Temple's inequality by Wick ordering in two dimensions

(a) A particle in two dimensions has H = −∇² + V with V = x⁴/10 + x²y²/5 + y⁴/2 (ħ²/2m = 1). E₀ is its lowest energy. Enclose E₀ from the mean and variance of H in a Gaussian.
(b) As in (a), with V = x⁴/10 + x²y²/5 + y⁴/2 + x².
(c) As in (a), with V = x⁴/10 + x²y²/5 + y⁴/2 + 4x².

Bounds are rounded outwards (lower ones down, upper ones up), and energy variances are rounded up. Gaps and percentages come from the rounded numbers as printed.

(a) The ground state is unchanged by every reversal of coordinates that keeps V; let E₁ be the next such level. With V₀ = 4x²/9 + y²,
  V − V₀ = (1/10)(x² + y² − 20/9)² + (2/5)(y² − 25/36)² − 445/648
V₀'s first such excited state is the one that grows as x² times its Gaussian, at 2/3 + 1 + 4/3 + 4/3 = 13/3, so E₁ ≥ 13/3 − 445/648 > 18/5 = ρ. If E₁ ≥ ρ, then (H − E₀)(H − ρ) ≥ 0, so a state of mean energy η < ρ and variance σ² gives Temple's bounds η − σ²/(ρ − η) ≤ E₀ ≤ η.

If a Gaussian φ² gives x the variance α, the Wick powers :x²: = x² − α, :x³: = x³ − 3αx and :x⁴: = x⁴ − 6αx² + 3α² are orthogonal, with ⟨(:xⁿ:)²⟩ = n!αⁿ. Mixed powers are their products. In them, the constant term of Hφ/φ is η and the rest gives σ².

Take φ = e^(−x²/2 − y²/2), with variances (1/2, 1/2). Then
  Hφ/φ = x⁴/10 + x²y²/5 + y⁴/2 − x² − y² + 2
    = (1/10):x⁴: + (1/5):x²y²: + (1/2):y⁴: − (3/5):x²: + (3/5):y²: + 3/2
  σ² = (1/10)²(3/2) + (1/5)²(1/4) + (1/2)²(3/2) + (3/5)²(1/2) + (3/5)²(1/2) ≤ 0.76
with 49% of that from :y⁴:. So η = 3/2 and E₀ ≥ 3/2 − 0.76/(18/5 − 3/2) = 239/210 > 1.138.

Take φ = e^(−3x²/8 − 5y²/8), with variances (2/3, 2/5). Then
  Hφ/φ = x⁴/10 + x²y²/5 + y⁴/2 − 9x²/16 − 25y²/16 + 2
    = (1/10):x⁴: + (1/5):x²y²: + (1/2):y⁴: − (33/400):x²: − (11/48):y²: + 107/75
  σ² = (1/10)²(128/27) + (1/5)²(64/225) + (1/2)²(384/625) + (33/400)²(8/9) + (11/48)²(8/25) ≤ 0.236
with 65% of that from :y⁴:. So η = 107/75 and E₀ ≥ 107/75 − 0.236/(18/5 − 107/75) = 32227/24450 > 1.318.

So 1.318 ≤ E₀ ≤ 1.427, a gap of 7.8% of the zero-point energy. Numerically (uncertified) E₀ ≈ 1.3995. On the same scale the lower bounds 1.138 and 1.318 miss it by 19% and 5.8%, and the upper bounds 1.500 and 1.427 by 7.2% and 2.0%.

(b) With V₀ = 16x²/9 + 16y²/9,
  V − V₀ = (1/10)(x² + y² − 35/9)² + (2/5)(y² − 5/4)² − 1385/648
V₀'s first such excited state is the one that grows as x² times its Gaussian, at 4/3 + 4/3 + 8/3 + 8/3 = 8, so E₁ ≥ 8 − 1385/648 > 29/5 = ρ.

Take φ = e^(−x²/2 − y²/2), with variances (1/2, 1/2). Then
  Hφ/φ = x⁴/10 + x²y²/5 + y⁴/2 − y² + 2
    = (1/10):x⁴: + (1/5):x²y²: + (1/2):y⁴: + (2/5):x²: + (3/5):y²: + 2
  σ² = (1/10)²(3/2) + (1/5)²(1/4) + (1/2)²(3/2) + (2/5)²(1/2) + (3/5)²(1/2) ≤ 0.66
with 57% of that from :y⁴:. So η = 2 and E₀ ≥ 2 − 0.66/(29/5 − 2) = 347/190 > 1.826.

Take φ = e^(−5x²/8 − 5y²/8), with variances (2/5, 2/5). Then
  Hφ/φ = x⁴/10 + x²y²/5 + y⁴/2 − 9x²/16 − 25y²/16 + 5/2
    = (1/10):x⁴: + (1/5):x²y²: + (1/2):y⁴: − (97/400):x²: − (113/400):y²: + 197/100
  σ² = (1/10)²(384/625) + (1/5)²(64/625) + (1/2)²(384/625) + (97/400)²(8/25) + (113/400)²(8/25) ≤ 0.209
with 73% of that from :y⁴:. So η = 197/100 and E₀ ≥ 197/100 − 0.209/(29/5 − 197/100) = 73361/38300 > 1.915.

So 1.915 ≤ E₀ ≤ 1.970, a gap of 2.8% of the zero-point energy. Numerically (uncertified) E₀ ≈ 1.9459. On the same scale the lower bounds 1.826 and 1.915 miss it by 6.2% and 1.6%, and the upper bounds 2.000 and 1.970 by 2.8% and 1.2%.

(c) With V₀ = 4x² + 9y²/4,
  V − V₀ = (1/10)(x² + y² − 5/2)² + (2/5)(y² − 35/16)² + x²/2 − 325/128
V₀'s first such excited state is the one that grows as y² times its Gaussian, at 2 + 3/2 + 3 + 3 = 19/2, so E₁ ≥ 19/2 − 325/128 > 69/10 = ρ.

Take φ = e^(−x² − y²/2), with variances (1/4, 1/2). Then
  Hφ/φ = x⁴/10 + x²y²/5 + y⁴/2 − y² + 3
    = (1/10):x⁴: + (1/5):x²y²: + (1/2):y⁴: + (1/4):x²: + (11/20):y²: + 467/160
  σ² = (1/10)²(3/32) + (1/5)²(1/16) + (1/2)²(3/2) + (1/4)²(1/8) + (11/20)²(1/2) ≤ 0.538
with 70% of that from :y⁴:. So η = 467/160 and E₀ ≥ 467/160 − 0.538/(69/10 − 467/160) > 2.783.

Take φ = e^(−x² − 5y²/8), with variances (1/4, 2/5). Then
  Hφ/φ = x⁴/10 + x²y²/5 + y⁴/2 − 25y²/16 + 13/4
    = (1/10):x⁴: + (1/5):x²y²: + (1/2):y⁴: + (23/100):x²: − (5/16):y²: + 2323/800
  σ² = (1/10)²(3/32) + (1/5)²(1/25) + (1/2)²(384/625) + (23/100)²(1/8) + (5/16)²(8/25) ≤ 0.194
with 79% of that from :y⁴:. So η = 2323/800 and E₀ ≥ 2323/800 − 0.194/(69/10 − 2323/800) > 2.855.

So 2.855 ≤ E₀ ≤ 2.904, a gap of 1.7% of the zero-point energy. Numerically (uncertified) E₀ ≈ 2.8820. On the same scale the lower bounds 2.783 and 2.855 miss it by 3.4% and 0.94%, and the upper bounds 2.919 and 2.904 by 1.3% and 0.76%.